A one-dimensional cluster ABCD with contact forces

The real line holds one particle A of mass 5, one particle B of mass 9, one particle C of mass 9 and a fixed centre D. H = Σpᵢ²/2mᵢ + Σgᵢⱼδ(xᵢ − xⱼ) over six pairs (ħ = 1), where g(AB) = −3, g(AC) = −1, g(AD) = −3, g(BC) = 2, g(BD) = −1 and g(CD) = −2. Is ABCD stable, and where is the bottom E of its spectrum?

Decimal bounds, including those on the margin of stability, are rounded outwards (lower ones down, upper ones up). Percentages come from the printed bounds.

A pair of reduced mass μ has the cusp exp(−κ|x|), with κ = −μg: κ(AB) = 3 × 45/14 = 135/14, κ(AC) = 1 × 45/14 = 45/14, κ(AD) = 3 × 5 = 15, κ(BC) = −2 × 9/2 = −9, κ(BD) = 1 × 9 = 9 and κ(CD) = 2 × 9 = 18. So AB is bound at −½ × 135/14 × 3 = −405/28, AC is bound at −½ × 45/14 × 1 = −45/28, AD is bound at −½ × 15 × 3 = −45/2, BD is bound at −½ × 9 × 1 = −9/2 and CD is bound at −½ × 18 × 2 = −18.

Share each particle's kinetic energy equally among its attractive pairs (three for A, two for B, two for C), which then have reduced masses μ(AB) = 90/11, μ(AC) = 90/11, μ(AD) = 15, μ(BD) = 18 and μ(CD) = 18. Dropping the BC repulsion leaves E ≥ −Σμg²/2 = −3375/22 ≥ −153.4091.

Barta: E is at least the least Hψ/ψ of any positive ψ. The product ψ of the six cusps cancels every δ, and decays in each gap at the rate a = Σκ of the pairs spanning it. With vᵢ = −∂ᵢ ln ψ/mᵢ, the twelve orderings up to reflection have
ordering | a | v | Hψ/ψ = −Σ½mv² | probability, rounded to sum to 1
ABCD | 195/7, 255/14, 42 | −39/7, 15/14, −37/14, 0 | −22383/196 | 0.0306
ABDC | 195/7, 255/14, 171/14 | −39/7, 15/14, 0, 19/14 | −17847/196 | 0.1052
ACBD | 195/7, 471/14, 42 | −39/7, −9/14, −13/14, 0 | −16335/196 | 0.0165
ACDB | 195/7, 471/14, 135/14 | −39/7, −9/14, 0, 15/14 | −16587/196 | 0.0721
ADBC | 195/7, 279/7, 171/14 | −39/7, 0, 43/14, 19/14 | −25155/196 | 0.0480
ADCB | 195/7, 279/7, 135/14 | −39/7, 0, 47/14, 15/14 | −26163/196 | 0.0609
BACD | 135/14, 255/14, 42 | −15/14, −12/7, −37/14, 0 | −8613/196 | 0.0883
BADC | 135/14, 255/14, 171/14 | −15/14, −12/7, 0, 19/14 | −4077/196 | 0.3038
BCAD | 135/14, 279/7, 42 | −15/14, −47/14, −3/7, 0 | −11043/196 | 0.0404
BDAC | 135/14, 471/14, 171/14 | −15/14, 0, 30/7, 19/14 | −11637/196 | 0.1645
CABD | 171/14, 471/14, 42 | −19/14, −30/7, −13/14, 0 | −11385/196 | 0.0378
CBAD | 171/14, 279/7, 42 | −19/14, −43/14, −3/7, 0 | −10035/196 | 0.0319
The least value, in ADCB, proves E ≥ −26163/196 ≥ −133.4847. The probabilities go as 1/Πa, and averaging with their unrounded values gives E ≤ −60.9127.

The v need not be a gradient. Squaring ∂ᵢ + mᵢvᵢ proves E ≥ −max Σ½mv² whenever the separation speeds of two neighbours, before and after their exchange, add up to at least −2g: 6 for AB, 2 for AC, 6 for AD, −4 for BC, 2 for BD and 4 for CD. The centre D keeps v = 0. The optimum rounds to this, with v reversed and negated in mirror images.
ordering | v | Σ½mv²
ABCD | −4.17, 1.04, −2.31, 0 | 72.3519
ABDC | −4.83, 0.47, 0, 1.69 | 72.16875
ACBD | −5.22, −0.27, −0.92, 0 | 72.25785
ACDB | −4.88, −1.29, 0, 1.08 | 72.27325
ADBC | −4.14, 0, 2.47, 0.66 | 72.26325
ADCB | −3.89, 0, 2.71, 0.52 | 72.0955
BACD | −3.16, −2.37, −1.71, 0 | 72.1359
BADC | −2.86, −2.16, 0, 2.29 | 72.07065
BCAD | −1.3, −3.45, −2.11, 0 | 72.2965
BDAC | −1.67, 0, 3.84, 2.25 | 72.1953
CABD | −1.82, −4.77, −0.33, 0 | 72.2781
CBAD | −1.57, −3.42, −1.86, 0 | 72.37485
In ABDC, for instance, AB has 5.3 + 0.7 = 6 with BADC, BD has −0.47 + 2.47 = 2 with ADBC and DC has 1.69 + 2.31 = 4 with ABCD. Hence E ≥ −72.37485.

For an upper bound, let the rate in a gap depend freely on the two groups that it separates: a = 24.3 for A–BCD, 16 for B–ACD, 15.8 for C–ABD, 45.8 for D–ABC, 25.5 for AB–CD, 35.9 for AC–BD and 39.8 for AD–BC.
ordering | probability, rounded to sum to 1 | v | Σ½mv² | contacts Σga
ABCD | 0.0446 | −4.86, −2/15, −203/90, 0 | 82.02 | −72.9 + 51 − 91.6 = −113.5
ABDC | 0.1292 | −4.86, −2/15, 0, 79/45 | 73.00 | −72.9 − 25.5 − 31.6 = −130
ACBD | 0.0317 | −4.86, −58/45, −1.1, 0 | 71.97 | −24.3 + 71.8 − 45.8 = 1.7
ACDB | 0.0906 | −4.86, −58/45, 0, 16/9 | 80.75 | −24.3 − 71.8 − 16 = −112.1
ADBC | 0.0828 | −4.86, 0, 8/3, 79/45 | 104.9 | −72.9 − 39.8 + 31.6 = −81.1
ADCB | 0.0818 | −4.86, 0, 119/45, 16/9 | 104.7 | −72.9 − 79.6 + 32 = −120.5
BACD | 0.0677 | −16/9, −1.9, −203/90, 0 | 46.14 | −48 − 25.5 − 91.6 = −165.1
BADC | 0.1962 | −16/9, −1.9, 0, 79/45 | 37.12 | −48 − 76.5 − 31.6 = −156.1
BCAD | 0.0434 | −16/9, −119/45, −1.2, 0 | 49.29 | 32 − 39.8 − 137.4 = −145.2
BDAC | 0.1394 | −16/9, 0, 4.02, 79/45 | 68.49 | −16 − 107.7 − 15.8 = −139.5
CABD | 0.0487 | −79/45, −4.02, −1.1, 0 | 59.71 | −15.8 − 107.7 − 45.8 = −169.3
CBAD | 0.0439 | −79/45, −8/3, −1.2, 0 | 49.47 | 31.6 − 119.4 − 137.4 = −225.2
The unrounded entries give E ≤ −67.1136, and sums of 3, 8 and 24 such functions give −67.4364, −68.3548 and −68.5817 (0.87 s).

Against E ≤ −68.5817, relative gaps are 124% for shared kinetic energy, 95% for Barta and 5.3% for the unrounded v, whose bound is −72.2016 (20 ms). Dropping the BC repulsion lowers that to −85.860. Uncertified, the optimum's multipliers (and the trial state) give probability 0.133 (0.174) to BADC, 0.123 (0.136) to BDAC and 0.142 (0.131) to ABDC, the trial state's three likeliest orderings, while ⟨δ⟩ is 13.12 (12.34) for AB, 10.37 (9.60) for AC, 18.85 (18.21) for AD, 3.82 (5.71) for BC, 11.37 (13.45) for BD and 17.19 (16.90) for CD.

The same bound on the fragments gives thresholds of at least −57.2959 for C + ABD, at least −49.9225 for B + ACD, −909/28 for AB + CD, −45/2 for AD + BC, at least −18.0001 for A + BCD, at least −15.3203 for D + ABC and −171/28 for AC + BD. So ABCD is stable, by at least 11.2858, or about 16% of |E|.